A lower bound worked in full for BeCH₃ with C–H1 at 1.6 Å, (3e, 3o)

The model geometry is C3v, with these bond lengths in Å: Be–C 1.70; each C–H 1.10. Angle: H1–C–H2 107°. From there C–H1 is set to 1.6 Å, the pieces moving rigidly. H is the Coulomb Hamiltonian of 3 electrons in the 3 natural orbitals of a ²A′ CASSCF/def2-SVP solution, with 5 inner orbitals (4 a′, 1 a″) kept full.

Orbitals (Cs labels; main atomic weights):
1 (a′): σ(C–H1); H1 1s 50%, C 2p 45%
2 (a′): on Be; Be 2s 65%, Be 2p 27%
3 (a′): σ*(C–H1); H1 1s 50%, C 2p 42%

With E_pq = Σ_σ a†_pσ a_qσ, and leaving out the constant energy of the nuclei and inner orbitals, H = Σ h_pq E_pq + ½ Σ (pq|rs)(E_pq E_rs − δ_qr E_ps). The integrals below, rounded to whole millihartrees (mEh), define this finite model, whose lower bounds say nothing about the continuum. Those not related to them by permutation symmetry are zero.
h₁₁ = −1125, h₂₂ = −663, h₃₃ = −767, h₁₂ = 2, h₁₃ = 2, h₂₃ = 19
(11|11) = 507, (22|22) = 394, (33|33) = 553, (11|22) = 179, (11|33) = 513, (22|33) = 181
(12|12) = 2, (13|13) = 159, (23|23) = 2
(11|12) = −9, (11|13) = 24, (11|23) = −12, (12|13) = −6, (12|22) = 8, (12|33) = −10, (13|22) = −27, (13|23) = −5, (13|33) = 22, (22|23) = 9, (23|33) = −13

Enclose its lowest doublet energy E by a trial state and a certificate short enough to check.

Energy bounds are rounded outwards (lower ones down, upper ones up), and floors on eigenvalues and the certificate's constant are rounded down. Gaps come from the printed energies.

The determinant Φ with occupations |210⟩ has E₀ = 2h₁₁ + h₂₂ + (11|11) + 2(11|22) − (12|12) = −2050. These orthogonal functions have its spin:
E₃₁²Φ/2, with coupling to Φ (13|13) = 159, lies −2h₁₁ + 2h₃₃ − (11|11) + (33|33) − 2(11|22) + 2(22|33) + (12|12) − (23|23) = 766 above it
On Φ and these, H − E₀ has the lower triangle [0; 159, 766]. The coefficients 1, −0.2 give E ≤ −2050 − 32.96/1.04 ≤ −2081.69. Full CI, which is numerically exact, gives E ≤ −2081.868, so the correlation energy E₀ − E is 31.868 mEh.

On 3 electrons, H is a sum over pairs of K = (h + h′)/2 + v, where h and h′ act on the pair's two electrons and v is their repulsion. A doublet has on average 1.5 singlet and 1.5 triplet pairs. Each costs at least K's lowest eigenvalue for its spin (the D condition). The normalized pair 11 has 2×(−1125)/2 + 507 = −618.0, and 12 has (−1125 − 663)/2 + 179 ± 2. Here are K's blocks, as rounded lower triangles, each with a floor on its eigenvalues that was proved by exact elimination.
Singlet 11, 12, 13, 22, 23, 33: [−618.0; −11.3, −713.0; 35.4, −8.5, −274.0; 2.0, 12.7, 0, −269.0; −8.5, −26.0, −14.0, 26.2, −532.0; 159.0, −7.1, 32.5, 2.0, −4.9, −214.0] ≥ −719.5
Triplet 12, 13, 23: [−717.0; 3.5, −592.0; 26.0, −4.0, −536.0] ≥ −720.8
So E ≥ −1.5×719.5 − 1.5×720.8 ≥ −2160.5, a gap of 247% of the correlation energy.

Holes give the Q condition. The full shell has the Fock elements F₁₁ = −1125 + 507 + 2×179 − 2 + 2×513 − 159 = 605, F₂₂ = −663 + 394 + 2×179 − 2 + 2×181 − 2 = 447, F₃₃ = −767 + 553 + 2×513 − 159 + 2×181 − 2 = 1013, F₁₂ = −14, F₁₃ = −6 and F₂₃ = −3, and the energy tr(h + F) = −490. Its 3 holes have −F for h and the same repulsion, and form 1.5 singlet and 1.5 triplet pairs.
Singlet 11, 12, 13, 22, 23, 33: [−98.0; −2.8, −345.0; 38.2, −16.5, −137.0; 2.0, 21.2, 0, −53.0; −8.5, −24.0, −8.0, 14.8, −547.0; 159.0, −7.1, 35.4, 2.0, −16.3, −460.0] ≥ −555.5
Triplet 12, 13, 23: [−349.0; −4.5, −455.0; 24.0, 2.0, −551.0] ≥ −553.9
So E ≥ −490 − 1.5×555.5 − 1.5×553.9 = −2154.1, a gap of 227%.

Subtracting squares first does better. Let γ_pq = ⟨E_pq⟩ and Γ_pq,rs = Σ_στ ⟨a†_pσ a†_qτ a_sτ a_rσ⟩ = Γ_qp,sr = Γ_rs,pq in a real state, so that ⟨H⟩ = Σ h_pq γ_pq + ½ Σ (pr|qs) Γ_pq,rs. ‖B‖² is ⟨B†B⟩ summed over any spin components, and P†_pq = a†_p↑a†_q↓ + a†_q↑a†_p↓ (one term if p = q).
s₁ = ‖P†₁₁ + 0.2P†₃₃ − 0.02P†₂₃‖² = 1.0408 − γ₁₁ − 0.0004γ₂₂ − 0.0404γ₃₃ + 0.008γ₂₃ + 0.5Γ₁₁,₁₁ + 0.0004Γ₂₃,₂₃ + 0.0004Γ₂₃,₃₂ + 0.02Γ₃₃,₃₃ − 0.04Γ₁₁,₂₃ + 0.2Γ₁₁,₃₃ − 0.008Γ₂₃,₃₃
s₂ = ‖P†₁₃ + 0.33P†₁₁ + 0.07P†₃₃ − 0.06P†₁₂‖² = 2.121 − 1.1125γ₁₁ − 0.0036γ₂₂ − 1.0049γ₃₃ + 0.0396γ₁₂ − 0.8γ₁₃ + 0.12γ₂₃ + 0.05445Γ₁₁,₁₁ + 0.0036Γ₁₂,₁₂ + 0.0036Γ₁₂,₂₁ + Γ₁₃,₁₃ + Γ₁₃,₃₁ + 0.00245Γ₃₃,₃₃ − 0.0396Γ₁₁,₁₂ + 0.66Γ₁₁,₁₃ + 0.0231Γ₁₁,₃₃ − 0.12Γ₁₂,₁₃ − 0.12Γ₁₂,₃₁ − 0.0084Γ₁₂,₃₃ + 0.14Γ₁₃,₃₃
s₃ = ‖P†₁₁ − 0.36P†₁₃ + 0.2P†₃₃ − 0.18P†₁₂‖² = 1.364 − 1.162γ₁₁ − 0.0324γ₂₂ − 0.1696γ₃₃ + 0.36γ₁₂ + 0.864γ₁₃ − 0.1296γ₂₃ + 0.5Γ₁₁,₁₁ + 0.0324Γ₁₂,₁₂ + 0.0324Γ₁₂,₂₁ + 0.1296Γ₁₃,₁₃ + 0.1296Γ₁₃,₃₁ + 0.02Γ₃₃,₃₃ − 0.36Γ₁₁,₁₂ − 0.72Γ₁₁,₁₃ + 0.2Γ₁₁,₃₃ + 0.1296Γ₁₂,₁₃ + 0.1296Γ₁₂,₃₁ − 0.072Γ₁₂,₃₃ − 0.144Γ₁₃,₃₃

In ⟨H⟩ − 284.3s₁ − 194.3s₂ − 61.9s₃, these coefficients change:
constant: −1.0408×284.3 − 2.121×194.3 − 1.364×61.9 ≥ −792.45
γ₁₁: −1125 + 284.3 + 1.1125×194.3 + 1.162×61.9 ≈ −552.61
γ₂₂: −663 + 0.0004×284.3 + 0.0036×194.3 + 0.0324×61.9 ≈ −660.18
γ₃₃: −767 + 0.0404×284.3 + 1.0049×194.3 + 0.1696×61.9 ≈ −549.76
γ₁₂: 4 − 0.0396×194.3 − 0.36×61.9 ≈ −25.98
γ₁₃: 4 + 0.8×194.3 − 0.864×61.9 ≈ 105.96
γ₂₃: 38 − 0.008×284.3 − 0.12×194.3 + 0.1296×61.9 ≈ 20.43
Γ₁₁,₁₁: 253.5 − 0.5×284.3 − 0.05445×194.3 − 0.5×61.9 ≈ 69.82
Γ₁₂,₁₂: 179 − 0.0036×194.3 − 0.0324×61.9 ≈ 176.29
Γ₁₂,₂₁: 2 − 0.0036×194.3 − 0.0324×61.9 ≈ −0.71
Γ₁₃,₁₃: 513 − 194.3 − 0.1296×61.9 ≈ 310.68
Γ₁₃,₃₁: 159 − 194.3 − 0.1296×61.9 ≈ −43.32
Γ₂₃,₂₃: 181 − 0.0004×284.3 ≈ 180.89
Γ₂₃,₃₂: 2 − 0.0004×284.3 ≈ 1.89
Γ₃₃,₃₃: 276.5 − 0.02×284.3 − 0.00245×194.3 − 0.02×61.9 ≈ 269.1
Γ₁₁,₁₂: −18 + 0.0396×194.3 + 0.36×61.9 ≈ 11.98
Γ₁₁,₁₃: 48 − 0.66×194.3 + 0.72×61.9 = −35.67
Γ₁₁,₂₃: −12 + 0.04×284.3 ≈ −0.63
Γ₁₁,₃₃: 159 − 0.2×284.3 − 0.0231×194.3 − 0.2×61.9 ≈ 85.27
Γ₁₂,₁₃: −24 + 0.12×194.3 − 0.1296×61.9 ≈ −8.71
Γ₁₂,₃₁: −12 + 0.12×194.3 − 0.1296×61.9 ≈ 3.29
Γ₁₂,₃₃: −10 + 0.0084×194.3 + 0.072×61.9 ≈ −3.91
Γ₁₃,₃₃: 44 − 0.14×194.3 + 0.144×61.9 ≈ 25.71
Γ₂₃,₃₃: −26 + 0.008×284.3 ≈ −23.73
Sharing each, unrounded, among its equal moments gives new integrals, and a new K.
Singlet 11, 12, 13, 22, 23, 33: [−412.97; −0.71, −430.81; 12.24, 2.40, −283.83; 2.00, 2.13, 0, −266.18; −0.44, −0.51, −21.49, 19.95, −422.20; 85.27, −2.77, 55.64, 2.00, −9.55, −11.56] ≥ −430.98
Triplet 12, 13, 23: [−429.40; −0.89, −197.19; 0.51, −11.49, −425.97] ≥ −429.48
So E ≥ −792.45 − 1.5×430.98 − 1.5×429.48 = −2083.14, a gap of 4.0%, and with the short trial state −2083.14 ≤ E ≤ −2081.69.

What each square buys, with the weights optimized afresh each time:
square | E ≥ with those up to it | E ≥ with all but it
s₁ | −2120.4 | −2155.7
s₂ | −2096.7 | −2120.4
s₃ | −2083.2 | −2096.7

A semidefinite program over all squares of aa, a†a† and a†a (DQG) certifies −2081.872 (a gap of 0.013%, in 0.01 s). Adding T1 and T2′, the sums of two squares of cubic operators whose three-electron terms cancel, gives −2081.869 (exact but for rounding).